Ising model on the fcc lattice: how to share the energy among clusters

The infinite fcc lattice consists of the integer points (x, y, z) with x + y + z even, with metric R² = x² + y² + z². Each site has a spin σ = ±1, and H = Σ J σᵢσⱼ − Σ h σᵢ, counting each pair once, with couplings labelled by symmetry class.

class | R² | example | pairs per site
1 | 2 | (0,0,0) to (1,1,0) | 6
2 | 4 | (0,0,0) to (2,0,0) | 3

Bound the ground-state energy per site, E₀, for (J₁, J₂, h) = (10, 1, 8), (3, 1, 12) and (3, 1, 28).

With spatial averages M = ⟨σ⟩ and C = ⟨σᵢσⱼ⟩, the energy per site is E = 6J₁C₁ + 3J₂C₂ − hM. If a cluster's energy ε averages to E over its symmetry images, then E₀ ≥ min ε. Equal shares divide each coefficient by the number of such terms in the cluster. Optimized shares, from a linear program, move weight between terms that are congruent under the lattice's symmetries. Consistent marginals also allow differences of congruent products that are not in H, which average to zero too. Every bound is checked exactly on all states. The clusters need not be nested, and a site's letter also stands for its value.

sites | cluster | terms in M, C₁, C₂ | states up to symmetry
6 | a (1,0,−1), b (1,−1,0), c (0,0,0), d (2,0,0), e (1,1,0), f (1,0,1) | 6, 12, 3 | 10
7 | a (1,0,−1), b (1,−1,0), c (0,0,0), d (2,0,0), e (1,1,0), f (1,0,1), g (0,1,1) | 7, 15, 3 | 40
9 | a (0,1,−1), b (2,1,−1), c (0,0,0), d (2,0,0), e (1,1,0), f (0,2,0), g (2,2,0), k (0,1,1), l (2,1,1) | 9, 16, 8 | 68
13 | a (1,0,−1), b (0,1,−1), c (2,1,−1), d (1,2,−1), e (0,0,0), f (2,0,0), g (1,1,0), k (0,2,0), l (2,2,0), m (1,0,1), o (0,1,1), p (2,1,1), r (1,2,1) | 13, 36, 12 | 288
14 | a (0,0,0), b (2,0,0), c (1,1,0), d (0,2,0), e (2,2,0), f (1,0,1), g (0,1,1), k (2,1,1), l (1,2,1), m (0,0,2), o (2,0,2), p (1,1,2), r (0,2,2), s (2,2,2) | 14, 36, 15 | 554

The 7-site cluster can be checked by hand. The table below lists its states up to symmetry, with their sums of the terms in M, C₁, C₂, and their energies.
For (10, 1, 8), equal shares for (M, C₁, C₂) are (−8/7, 4, 1), which gives ε₁ ≥ −141/7. Adding (9/14)g − (5/14)(c + e + f) + (1/7)(a + b + d), which averages to 0, gives ε₁′ ≥ −19.
For (3, 1, 12), equal shares are (−12/7, 6/5, 1), which gives ε₂ ≥ −291/35. Adding (5/7)g − (2/7)(c + e + f) + (1/21)(a + b + d) − (1/5)(cg + eg + fg) + (7/15)(ce + cf + ef) − (1/5)(ac + ae + bc + bf + de + df) + (2/15)(ab + ad + bd), which averages to 0, gives ε₂′ ≥ −17/3.
For (3, 1, 28), equal shares are (−4, 6/5, 1), which gives ε₃ ≥ −71/5. Adding (27/20)g − (9/20)(c + e + f) − (3/20)(cg + eg + fg) + (1/20)(ce + cf + ef) + (1/10)(ab + ad + bd), which averages to 0, gives ε₃′ ≥ −12.

abcdefg | sums of its terms | 7ε₁ | ε₁′ | 35ε₂ | 3ε₂′ | 5ε₃ | 5ε₃′
+++++++ | 7, 15, 3 | 385 | 55 | 315 | 27 | −35 | −35
++++++− | 5, 9, 3 | 233 | 32 | 183 | 15 | −31 | −40
+++++−+ | 5, 5, 1 | 107 | 16 | −55 | −5 | −65 | −60
+++++−− | 3, 3, 1 | 67 | 9 | −19 | −5 | −37 | −44
++++−−+ | 3, −1, −1 | −59 | −7 | −257 | −17 | −71 | −60
++++−−− | 1, 1, −1 | 13 | 2 | −53 | −5 | −19 | −23
+++−+++ | 5, 7, 1 | 163 | 23 | 29 | 3 | −53 | −55
+++−++− | 3, 1, 1 | 11 | 0 | −103 | −9 | −49 | −60
+++−+−+ | 3, 1, −1 | −3 | 0 | −173 | −17 | −59 | −56
+++−+−− | 1, −1, −1 | −43 | −7 | −137 | −17 | −31 | −40
+++−−−+ | 1, −1, −3 | −57 | −7 | −207 | −17 | −41 | −32
+++−−−− | −1, 1, −3 | 15 | 2 | −3 | −5 | 11 | 5
++−+−−+ | 1, −3, −3 | −113 | −14 | −291 | −9 | −53 | −35
++−+−−− | −1, 3, −3 | 71 | 11 | 81 | 15 | 23 | 23
++−−+++ | 3, −3, 3 | −87 | −12 | −201 | −17 | −63 | −60
++−−++− | 1, −5, 3 | −127 | −19 | −165 | −17 | −35 | −44
++−−+−+ | 1, −5, 1 | −141 | −19 | −235 | −17 | −45 | −36
++−−+−− | −1, −3, 1 | −69 | −10 | −31 | −5 | 7 | 1
++−−−−+ | −1, −3, −1 | −83 | −10 | −101 | 3 | −3 | 13
++−−−−− | −3, 3, −1 | 101 | 15 | 271 | 27 | 73 | 71
+−+−+++ | 3, 3, −1 | 53 | 7 | −89 | −5 | −47 | −49
+−+−++− | 1, −3, −1 | −99 | −16 | −221 | −17 | −43 | −54
+−+−+−+ | 1, 1, −3 | −1 | 0 | −123 | −13 | −29 | −26
+−+−+−− | −1, −1, −3 | −41 | −7 | −87 | −13 | −1 | −10
+−+−−++ | 1, −3, 1 | −85 | −12 | −151 | −13 | −33 | −30
+−+−−+− | −1, −5, 1 | −125 | −19 | −115 | −13 | −5 | −14
+−+−−−+ | −1, −1, −1 | −27 | −3 | −17 | −1 | 9 | 18
+−+−−−− | −3, 1, −1 | 45 | 6 | 187 | 11 | 61 | 55
+−−−−++ | −1, −5, 3 | −111 | −15 | −45 | −1 | 5 | 14
+−−−−+− | −3, −3, 3 | −39 | −6 | 159 | 11 | 57 | 51
+−−−−−+ | −3, 1, 1 | 59 | 10 | 257 | 31 | 71 | 87
+−−−−−− | −5, 7, 1 | 243 | 35 | 629 | 55 | 147 | 145
−−+−+++ | 1, 3, −3 | 55 | 7 | −39 | 3 | −17 | −17
−−+−++− | −1, −3, −3 | −97 | −16 | −171 | −9 | −13 | −22
−−+−+−+ | −1, 1, −1 | 29 | 4 | 67 | 7 | 21 | 26
−−+−+−− | −3, −1, −1 | −11 | −3 | 103 | 7 | 49 | 42
−−+−−−+ | −3, 3, 1 | 115 | 17 | 341 | 31 | 83 | 94
−−+−−−− | −5, 5, 1 | 187 | 26 | 545 | 43 | 135 | 131
−−−−−−+ | −5, 9, 3 | 313 | 46 | 783 | 75 | 169 | 187
−−−−−−− | −7, 15, 3 | 497 | 71 | 1155 | 99 | 245 | 245

For (10, 1, 8), take σ = −1 only where 2x + z ≡ 0, 1 mod 4 (4-site cell, chalcopyrite-like order). Its moments (M, C₁, C₂) are (0, −1/3, 1/3), so E₀ ≤ −19. The table gives a lowest state of each cluster under equal shares, and its lower bounds. Gaps, in brackets, are relative to the ordering energy (a uniformly random configuration’s energy minus this one’s), 19. An entry “same” repeats the bound to its left.

sites | lowest state | equal | optimized | marginals
6 | ++−−++ | −59/3 (3.5%) | same | same
7 | ++−−+−+ | −141/7 (6.0%) | −19 | same
9 | +−−++−++− | −278/9 (63%) | −179/9 (4.7%) | −59/3 (3.5%)
13 | +++−−−−+++++− | −271/13 (9.7%) | −19 | same
14 | ++−+−−−+++−+−− | −103/5 (8.4%) | −19 | same

So E₀ = −19. On 7 sites equal shares pick ++−−+−+, which, averaged over the cluster's symmetries, gives ⟨c⟩ = −1/3 but ⟨g⟩ = 1, although these are congruent. On 9 sites optimized shares still allow ++++−++−− (4/9), ++−−+−−++ (1/9) and +−−++−+−− (4/9), which give ⟨aek⟩ = 1/3 but ⟨abe⟩ = −5/9.

For (3, 1, 12), take σ = −1 only where x − z ≡ 0 mod 3 (3-site cell). Its moments are (1/3, −1/9, 1/9), so E₀ ≤ −17/3. Gaps, in brackets, are relative to the ordering energy, 17/3. Consistent marginals gain nothing over optimized shares on these clusters.

sites | lowest state | equal | optimized
6 | ++−−++ | −7 (24%) | same
7 | ++−+−−+ | −291/35 (47%) | −17/3
9 | +−−++−++− | −31/3 (82%) | −7 (24%)
13 | +++−−−−+++++− | −101/13 (37%) | −33/5 (16%)
14 | +++++−−−−+++++ | −57/7 (44%) | −17/3

So E₀ = −17/3. On 7 sites equal shares pick ++−+−−+, which gives ⟨ce⟩ = 1 but ⟨cg⟩ = −1.

For (3, 1, 28), take σ = −1 only where 2x + z ≡ 0 mod 4 (4-site cell, D0₂₂ order). Its moments are (1/2, 0, 2/3), so E₀ ≤ −12. Gaps, in brackets, are relative to the ordering energy, 12. Consistent marginals gain nothing over optimized shares on these clusters.

sites | lowest state | equal | optimized
6 | ++−−++ | −37/3 (2.8%) | same
7 | ++++−−+ | −71/5 (18%) | −12
9 | ++++−++++ | −169/9 (56%) | −63/5 (5.0%)
13 | ++++++−++++++ | −191/13 (22%) | −63/5 (5.0%)
14 | ++++++−−+++−++ | −77/5 (28%) | −12

So E₀ = −12.

The linear programs for the two largest clusters took 0.2 s on 13 sites and 0.3 s on 14 sites.